Covering a molecule with small reduced density matrices: 10 electrons in 8 orbitals of methaneselenol with its Se–H6 bond stretched to 2.90 Å

Methaneselenol (CH₄Se, SMILES C[SeH]), with its Se–H6 bond stretched from 1.45 to 2.90 Å. Bond lengths in Å: C–Se 1.96; C–H5 1.09. We keep 10 electrons in 8 localized RHF/def2-SVP orbitals, and freeze the other 34. Filled in the mean field: 1 = s(Se), 2 = σ(C–H5), 3 = σ(C–Se), 4 = p(Se), 5 = σ(Se–H6). Empty: 6 = σ*(Se–H6), 7 = σ*(C–Se), 8 = σ*(C–H5).

H = Σ h_pq E_pq + ½ Σ (pq|rs)(E_pq E_rs − δ_qr E_ps), where E_pq = a_p†a_q + b_p†b_q, and a and b annihilate up and down electrons. Our bounds are for this finite model, defined by these rounded integrals, with h_pq = h_qp, (pq|rs) = (qp|rs) = (rs|pq) and all others zero. Repulsion integrals under 10 were replaced by their mean field. All energies are in millihartree.
h11 = −3601, h22 = −3313, h33 = −3767, h44 = −3188, h55 = −2585, h66 = −2638, h77 = −3075, h88 = −2420, h12 = 3, h13 = −251, h14 = 19, h15 = −69, h16 = −53, h17 = 179, h23 = −133, h24 = 35, h25 = −12, h26 = 20, h27 = −108, h28 = −218, h34 = 25, h35 = −14, h37 = 56, h38 = −45, h48 = −4, h56 = −567, h57 = 20, h67 = −14, h68 = −23, h78 = −19
(11|11) = 511, (11|22) = 197, (11|33) = 337, (11|44) = 427, (11|55) = 280, (11|66) = 315, (11|77) = 342, (11|88) = 195, (22|22) = 699, (22|33) = 374, (22|44) = 218, (22|55) = 179, (22|66) = 186, (22|77) = 379, (22|88) = 633, (33|33) = 562, (33|44) = 351, (33|55) = 245, (33|66) = 267, (33|77) = 482, (33|88) = 373, (44|44) = 429, (44|55) = 262, (44|66) = 288, (44|77) = 333, (44|88) = 215, (55|55) = 359, (55|66) = 360, (55|77) = 236, (55|88) = 176, (66|66) = 381, (66|77) = 258, (66|88) = 184, (77|77) = 465, (77|88) = 380, (88|88) = 628
(13|13) = 23, (14|14) = 88, (15|15) = 33, (16|16) = 49, (17|17) = 44, (23|23) = 16, (27|27) = 20, (28|28) = 151, (34|34) = 21, (36|36) = 10, (37|37) = 121, (38|38) = 15, (45|45) = 11, (46|46) = 14, (47|47) = 17, (56|56) = 152, (67|67) = 10, (78|78) = 20
(11|17) = 26, (11|27) = 16, (11|28) = 19, (11|37) = −83, (11|48) = 12, (11|56) = 119, (11|67) = 10, (22|13) = 10, (22|14) = −10, (22|17) = −40, (22|23) = 17, (22|26) = −20, (22|34) = −12, (22|37) = 113, (22|38) = 23, (22|48) = −15, (22|56) = 33, (33|13) = 41, (33|17) = −62, (33|23) = 22, (33|27) = 24, (33|28) = 76, (33|37) = 47, (33|56) = 87, (33|57) = −10, (44|13) = 17, (44|17) = −13, (44|27) = 14, (44|28) = 20, (44|37) = −63, (44|48) = 10, (44|56) = 98, (55|15) = 21, (55|16) = 27, (55|37) = −33, (55|56) = −53, (66|15) = 12, (66|16) = 17, (66|28) = 13, (66|37) = −40, (66|56) = −43, (77|13) = 18, (77|17) = −38, (77|23) = 15, (77|27) = 16, (77|28) = 85, (77|37) = 60, (77|56) = 80, (88|17) = −40, (88|23) = 10, (88|26) = −17, (88|28) = −10, (88|37) = 116, (88|38) = 16, (88|48) = −16, (88|56) = 33
(13|17) = −29, (13|37) = −10, (14|34) = 18, (14|47) = −15, (15|16) = 40, (17|28) = −11, (17|37) = −12, (23|27) = 16, (23|38) = 12, (23|78) = 13, (27|38) = 12, (27|78) = 16, (28|37) = 44, (34|47) = −17, (37|56) = −25, (38|78) = 15, (45|46) = 12

We want to raise a lower bound on the energy E of the lowest singlet by treating small clusters of orbitals exactly. Which clusters should they be, and how much does it matter that they agree where they overlap? The variational 2-RDM (two-electron reduced density matrix) lower bound, or bootstrap, is a semidefinite program. Its unknowns are the one- and two-body moments (expectation values), and it minimizes ⟨H⟩ under conditions that the true state meets. The moments that it finds, the minimizer, need not be those of any state. They can be taken real, and averaged over spin rotations. We start with the sum rules ⟨N⟩ = 10, ⟨E_pq N⟩ = 10⟨E_pq⟩ and ⟨S²⟩ = 0, and with ⟨O†O⟩ ≥ 0 for every O that removes two electrons (the P condition), adds two (Q) or moves one (G). At each step we try several further conditions, and keep the cheapest that gains at least two thirds as much as the best.

For orbital 1, say, α1 = a1†a1, β1 = b1†b1, α1′ = 1 − α1, n1 = E11, m1 = 2 − n1, S1 is its spin, and z1, s1 and d1 project on zero, single and double occupation. A configuration lists the number of electrons in each orbital. The upper bound comes from a trial state, here the lowest singlet eigenvector, at −19365.830. Its main configurations, with their weights rounded down, are 22222000 76.4%, 22220200 20.6%, 22022020 0.85%, 20222002 0.58%, 12221200 0.27%, 22020220 0.24%. Numbers are computed in floating point unless they are called proved. Proved bounds are rounded outwards. Unproved energies and gains can be off by 1 in their last digit, as we round them so that they add up. Working uses the printed numbers, an expectation value given without working uses the unrounded moments, and a 0 may be a small number rounded.

Step 1. P, Q and G give −19368.806, which leaves a gap of 2.976. We show a few of the moments, rounded, in units of 10⁻⁴. We mostly pick ones that differ a lot from the trial state's, or that a test below depends on.
moment | meaning | trial state | minimizer
d7 | σ*(C–Se) doubly occupied | 138 | 159
d8 | σ*(C–H5) doubly occupied | 77 | 86
m3n6 | holes in σ(C–Se) times electrons in σ*(Se–H6) | 127 | 350
n6n7 | electrons in σ*(Se–H6) times electrons in σ*(C–Se) | 141 | 423
S2·S7 | spin correlation of σ(C–H5) and σ*(C–Se) | 5 | 11
S3·S8 | spin correlation of σ(C–Se) and σ*(C–H5) | 5 | 12
E65 | an electron from σ(Se–H6) to σ*(Se–H6) | 78 | 101
Against the trial state, the minimizer changes the terms of H that move no electrons by +4.67. Among the others, it saves most on moving an electron from σ(Se–H6) to σ*(Se–H6) (−1.33), then two electrons from σ(C–Se) and σ(Se–H6) to σ*(Se–H6) and σ*(C–Se) (−1.26), then a pair from σ(C–H5) to σ*(C–H5) (−0.95).

Erdahl's T1 condition is ⟨O†O + OO†⟩ ≥ 0 for any sum O of products of three annihilators. The three-body terms cancel. T2 is like T1, but for products of a creator followed by two annihilators. The negative eigenvalues of the whole T1 matrix, over spin orbitals, add up to −937 in those units, with most weight on products of the orbitals 278 (9%), 357 (7%), 268 (7%) and 378 (5%). Those of T2 add up to −5737, led by 6†37 (3%), 5†37 (3%), 6†57 (2%) and 7†37 (2%).

To find the numbered tests, we scan thousands of simple inequalities at the minimizer, and pick a few that it breaks, favouring short ones with a large estimated gain.

(1) The spin of σ(C–Se) can couple to σ*(C–H5) only while that holds one electron, and S3·S8 is −¾ in a singlet and ¼ in a triplet. So S3·S8 ≤ ¼ s8.
⟨¼ s8 − S3·S8⟩ = ¼(26) − 12 = −5.5, which is impossible. The trial state gives 1.9.

(2) W = S3·S7 − 3 S2·S7 vanishes unless σ*(C–Se) has an unpaired electron. If only orbital 3 has one too, W ≥ −¾, and if only 2 has, W ≥ −¾. If both have, W is −½ in the quartet and ½ ± ½√13 in the doublets. So, rounding down, W ≥ −(11/8) s7.
⟨(11/8) s7 + S3·S7 − 3 S2·S7⟩ = (11/8)(21) + (−14) − 3(11) ≈ −18.1, which is impossible. The trial state gives 10.7.

We can ask that a few orbitals have a positive reduced density matrix, with only the electron numbers and spins that the other orbitals can complete. Its higher moments are new unknowns, shared with any other condition on those orbitals.
A condition's cost is its number of Lagrange multipliers: one for an equation or inequality, and r(r + 1)/2 for each spin block with r rows, which makes 6304 for P, Q and G. Its least eigenvalue is that of its matrix at the current minimizer, in the moments' units, with a row for each distinct product of operators. Its gain is the rise in the bound when we add it and solve again. A density matrix has a row for each allowed state. Higher moments are chosen to make the least eigenvalue as large as possible, even where kept conditions share them.
We rank the small sets of orbitals by an estimate of their gain, and try the leading ones and a few others. Once we have kept two sets of four orbitals, we rank only sets of three, and try a set of four only if a test points to it or it was a runner-up in the last step.
condition | cost | least eigenvalue | gain
density matrix of {3,8} | 15 | −2.9 | 0.024
density matrix of {2,3,7} | 105 | −0.98 | 0.058
density matrix of {2,3,8} | 105 | −1.0 | 0.116
density matrix of {2,7,8} | 105 | −1.1 | 0.159
density matrix of {2,3,7,8} | 902 | −0.57 | 0.918
density matrix of {3,5,6,7} | 902 | −1.2 | 0.383
We keep the density matrix of {2,3,7,8}, and the gap falls to 2.058.

T2′ extends T2 by letting each of its two squares add its own single annihilators, on any of the same orbitals, to O. Braces limit O to some orbitals. Doublet or quartet limits O to that spin. An independent density matrix keeps its higher moments to itself, which matters only if it has two or more orbitals in common with another. Three-positivity is ⟨O†O⟩ ≥ 0 for every O with terms of degree one and three, with the three-body moments as new unknowns.
How much of that density matrix was needed? Each of these follows from it, and is tried in its place.
condition | cost | least eigenvalue | gain | part of its gain
T1 on {2,3,7,8} | 220 | −19 | 0.414 | 45%
quartet T2 on {2,3,7,8} | 300 | −13 | 0.440 | 48%
density matrices of {2,3,7}, {2,3,8}, {2,7,8} and {3,7,8} | 420 | −1.1 | 0.340 | 37%
independent density matrices of {2,3,7}, {2,3,8}, {2,7,8} and {3,7,8} | 420 | – | 0.285 | 31%
T2′ on {2,3,7,8} | 2928 | −30 | 0.685 | 75%
T1 on {2,3,7,8} plus T2′ on {2,3,7,8} | 3148 | – | 0.689 | 75%
three-positivity on {2,3,7,8} | 5732 | −24 | 0.857 | 93%

Step 2.
moment | meaning | trial state | minimizer
z4 | p(Se) empty | 4 | 12
m3n6 | holes in σ(C–Se) times electrons in σ*(Se–H6) | 127 | 366
n6n7 | electrons in σ*(Se–H6) times electrons in σ*(C–Se) | 141 | 399
S4·S6 | spin correlation of p(Se) and σ*(Se–H6) | 0 | −22
E65 | an electron from σ(Se–H6) to σ*(Se–H6) | 78 | 95

(3) This tests the amplitude for moving an electron from σ(Se–H6) to σ*(Se–H6) with the T2 operators u = b4†a4a5 and v = b4†a4a6, writing (u,v) for ⟨u†v + vu†⟩.
(u,u) = ⟨α4β4′α5 + α4′β4α5′⟩ = ⟨½ m4 − z4 + ⅔ S4·S5⟩ = ½(63) − 12 + ⅔(−15) = 9.5
(v,v) = ⟨α4β4′α6 + α4′β4α6′⟩ = ⟨½ m4 − z4 + ⅔ S4·S6⟩ = ½(63) − 12 + ⅔(−22) ≈ 4.8
(u,v) = ⟨−a6†a5α4′ + a6†a5β4′⟩ = ⟨⅙ E65m4 − ⅓ E64E45⟩ = ⅙(27) − ⅓(−23) ≈ 12.2
For O = u − v, (O,O) = 9.5 + 4.8 − 2(12.2) = −10.1, which is impossible. The trial state gives 0.1.

(4) An odd number of electrons in σ(Se–H6) and σ*(Se–H6) leaves a net spin. With Y = m5 − n6 + 1 and T = 2 S4 + S5 + S6, Y + 2Tz is odd, so its square is at least 1, and averaging over rotations gives 3Y² + 4T² ≥ 3.
⟨Y²⟩ = ⟨1 + 3 m5 − n6 + 2 z5 + 2 d6 − 2 m5n6⟩ = 10000 + 3(4262) − 4382 + 2(2100) + 2(2162) − 2(8512) = 9904
⟨T²⟩ = ⟨3 s4 + ¾ s5 + ¾ s6 + 4 S4·S5 + 4 S4·S6 + 2 S5·S6⟩ = 3(39) + ¾(62) + ¾(57) + 4(−15) + 4(−22) + 2(−2) ≈ 54
⟨3Y² + 4T² − 3⟩ = 3(9904) + 4(54) − 30000 = −72, which is impossible. The trial state gives 43.

condition | cost | least eigenvalue | gain if independent | gain
density matrix of {1,5,6} | 105 | −0.49 | – | 0.063
density matrix of {3,5,7} | 105 | −2.2 | 0.090 | 0.133
density matrix of {4,5,6} | 105 | −0.34 | – | 0.060
density matrix of {5,6,7} | 105 | −3.0 | – | 0.086
density matrix of {1,3,5,7} | 902 | −0.91 | 0.271 | 0.299
density matrix of {1,4,5,6} | 902 | −0.16 | – | 0.216
density matrix of {3,5,6,7} | 902 | −1.3 | 0.331 | 0.346
We keep the density matrix of {3,5,6,7}, and the gap falls to 1.712.

Step 3. The unit is now 10⁻⁵.
moment | meaning | trial state | minimizer
m4 | holes in p(Se) | 87 | 488
z4 | p(Se) empty | 38 | 104
S4·S6 | spin correlation of p(Se) and σ*(Se–H6) | −4 | −183
E65 | an electron from σ(Se–H6) to σ*(Se–H6) | 784 | 949
E61² | a pair from s(Se) to σ*(Se–H6) | −4265 | −5487

The negative eigenvalues of T1 add up to −4793, led by 258 (14%), 278 (7%), 178 (6%) and 367 (6%). Those of T2 add up to −27120, led by 6†28 (3%), 5†56 (2%), 7†28 (2%) and 6†56 (2%).

(5) This tests the amplitude for moving an electron from σ(Se–H6) to σ*(Se–H6) with the T2 operators u = b4†a4a6 and v = b4†a4a5.
(u,u) = ⟨α4β4′α6 + α4′β4α6′⟩ = ⟨½ m4 − z4 + ⅔ S4·S6⟩ = ½(488) − 104 + ⅔(−183) = 18
(v,v) = ⟨α4β4′α5 + α4′β4α5′⟩ = ⟨½ m4 − z4 + ⅔ S4·S5⟩ = ½(488) − 104 + ⅔(−80) ≈ 87
(u,v) = ⟨−a6†a5α4′ + a6†a5β4′⟩ = ⟨⅙ E65m4 − ⅓ E64E45⟩ = ⅙(205) − ⅓(−144) ≈ 82
For O = 3u − 2v, (O,O) = 9(18) + 4(87) − 12(82) = −474, which is impossible. The trial state gives 9.8.

condition | cost | least eigenvalue | gain if independent | gain
density matrix of {1,5,6} | 105 | −3.6 | 0.062 | 0.096
density matrix of {2,6,8} | 105 | −6.1 | 0.029 | 0.125
density matrix of {4,5,6} | 105 | −2.3 | 0.030 | 0.031
density matrix of {5,6,8} | 105 | −9.4 | 0.011 | 0.045
density matrix of {1,3,5,7} | 902 | −2.0 | 0.088 | 0.124
The last addition has raised the gain of the density matrix of {1,5,6} from 0.063 to 0.096. We keep the density matrix of {2,6,8}, and the gap falls to 1.587.

Step 4. The unit is now 10⁻⁴.
moment | meaning | trial state | minimizer
m4 | holes in p(Se) | 9 | 49
z4 | p(Se) empty | 4 | 9
S4·S6 | spin correlation of p(Se) and σ*(Se–H6) | 0 | −19
E65 | an electron from σ(Se–H6) to σ*(Se–H6) | 78 | 96
E61² | a pair from s(Se) to σ*(Se–H6) | −426 | −553
Against the trial state, the minimizer changes the terms of H that move no electrons by +3.14. Among the others, it saves most on moving an electron from σ(Se–H6) to σ*(Se–H6) (−1.03), then a pair from s(Se) to σ*(Se–H6) (−0.62), then a pair from s(Se) to σ*(C–Se) (−0.48).

(6) This tests the amplitude for moving an electron from σ(Se–H6) to σ*(Se–H6) with the T2 operators u = b4†a4a6, v = b4†a4a5 and w = b8†a6a8.
(u,u) = ⟨α4β4′α6 + α4′β4α6′⟩ = ⟨½ m4 − z4 + ⅔ S4·S6⟩ = ½(49) − 9 + ⅔(−19) ≈ 2.8
(v,v) = ⟨α4β4′α5 + α4′β4α5′⟩ = ⟨½ m4 − z4 + ⅔ S4·S5⟩ = ½(49) − 9 + ⅔(−9) = 9.5
(w,w) = ⟨α6α8β8′ + α6′α8′β8⟩ = ⟨½ n8 − d8 + ⅔ S6·S8⟩ = ½(192) − 79 + ⅔(−7) ≈ 12.3
(u,v) = ⟨−a6†a5α4′ + a6†a5β4′⟩ = ⟨⅙ E65m4 − ⅓ E64E45⟩ = ⅙(21) − ⅓(−16) ≈ 8.8
(u,w) = ⟨a4†b8†b4a8⟩ = ⟨−⅔ S4·S8⟩ = −⅔(−2) ≈ 1.3
(v,w) = 0
For O = 6u − 4v − w, (O,O) = 36(2.8) + 16(9.5) + 12.3 − 48(8.8) − 12(1.3) + 8(0) ≈ −173, which is impossible. The trial state gives 15.6.

condition | cost | least eigenvalue | gain if independent | gain
density matrix of {1,5,6} | 105 | −0.31 | 0.049 | 0.080
density matrix of {3,4,7} | 105 | −0.33 | 0.015 | 0.017
density matrix of {4,5,6} | 105 | −0.24 | 0.033 | 0.035
density matrix of {4,6,7} | 105 | −0.10 | 0.020 | 0.020
density matrix of {1,3,5,7} | 902 | −0.18 | 0.099 | 0.132
density matrix of {4,5,6,8} | 902 | −0.29 | 0.062 | 0.092
We keep the density matrix of {1,3,5,7}, and the gap falls to 1.455.

Step 5.
moment | meaning | trial state | minimizer
m4 | holes in p(Se) | 9 | 54
z4 | p(Se) empty | 4 | 11
S4·S6 | spin correlation of p(Se) and σ*(Se–H6) | 0 | −20
E65 | an electron from σ(Se–H6) to σ*(Se–H6) | 78 | 98
E71² | a pair from s(Se) to σ*(C–Se) | −546 | −635

The negative eigenvalues of T1 add up to −407, led by 278 (9%), 258 (8%), 378 (7%) and 478 (6%). Those of T2 add up to −2453, led by 2†48 (2%), 2†18 (2%), 2†28 (2%) and 5†56 (2%).

(7) This tests the amplitude for moving an electron from σ(Se–H6) to σ*(Se–H6) with the T2 operators u = b4†a4a6, v = b4†a4a5 and w = b2†a2a4.
(u,u) = ⟨α4β4′α6 + α4′β4α6′⟩ = ⟨½ m4 − z4 + ⅔ S4·S6⟩ = ½(54) − 11 + ⅔(−20) ≈ 2.7
(v,v) = ⟨α4β4′α5 + α4′β4α5′⟩ = ⟨½ m4 − z4 + ⅔ S4·S5⟩ = ½(54) − 11 + ⅔(−9) = 10
(w,w) = ⟨α2β2′α4 + α2′β2α4′⟩ = ⟨½ m2 − z2 + ⅔ S2·S4⟩ = ½(194) − 80 + ⅔(0) = 17
(u,v) = ⟨−a6†a5α4′ + a6†a5β4′⟩ = ⟨⅙ E65m4 − ⅓ E64E45⟩ = ⅙(24) − ⅓(−16) ≈ 9.3
(u,w) = ⟨a6†b2†b4a2⟩ = ⟨−⅙ E64m2 + ⅓ E62E24⟩ = −⅙(18) + ⅓(12) = 1
(v,w) = ⟨a5†b2†b4a2⟩ = ⟨−⅙ E54m2 + ⅓ E52E24⟩ = −⅙(−10) + ⅓(−10) ≈ −1.7
For O = 7u − 5v − w, (O,O) = 49(2.7) + 25(10) + 17 − 70(9.3) − 14(1) + 10(−1.7) ≈ −283, which is impossible. The trial state gives 18.

condition | cost | least eigenvalue | gain if independent | gain
density matrix of {1,5,6} | 105 | −0.24 | 0.031 | 0.099
density matrix of {2,3,6} | 105 | 0.34 | 0.000 | 0.000
density matrix of {3,4,7} | 105 | −0.30 | 0.011 | 0.012
density matrix of {4,5,6} | 105 | −0.22 | 0.029 | 0.033
density matrix of {2,4,5,6} | 902 | −0.11 | 0.044 | 0.059
density matrix of {4,5,6,8} | 902 | −0.23 | 0.062 | 0.086
We keep the density matrix of {1,5,6}, and the gap falls to 1.356.

These five additions cost 2916. Leaving out each addition in turn would lose 0.938, 0.205, 0.120, 0.151 and 0.099. For comparison, P, Q and G would leave 1.134 with all of T1 at a cost of 15792, or 0.069 with all of T2′ at a cost of 164856.

For the conditions that we kept, the Lagrange multipliers write H as a constant plus terms with nonnegative expectation values (a sum-of-squares certificate, too long to print). Rounding them and the trial state, checking in exact arithmetic and rounding the result outwards proves −19367.187 ≤ E ≤ −19365.830.
Evaluating the certificate in the trial state shows where the remaining gap is, rounded so as to add up: 0.100 in P, 0.231 in Q, 0.604 in G, 0.103 in the density matrix of {2,3,7,8}, 0.105 in the density matrix of {3,5,6,7}, 0.030 in the density matrix of {2,6,8}, 0.102 in the density matrix of {1,3,5,7} and 0.081 in the density matrix of {1,5,6}.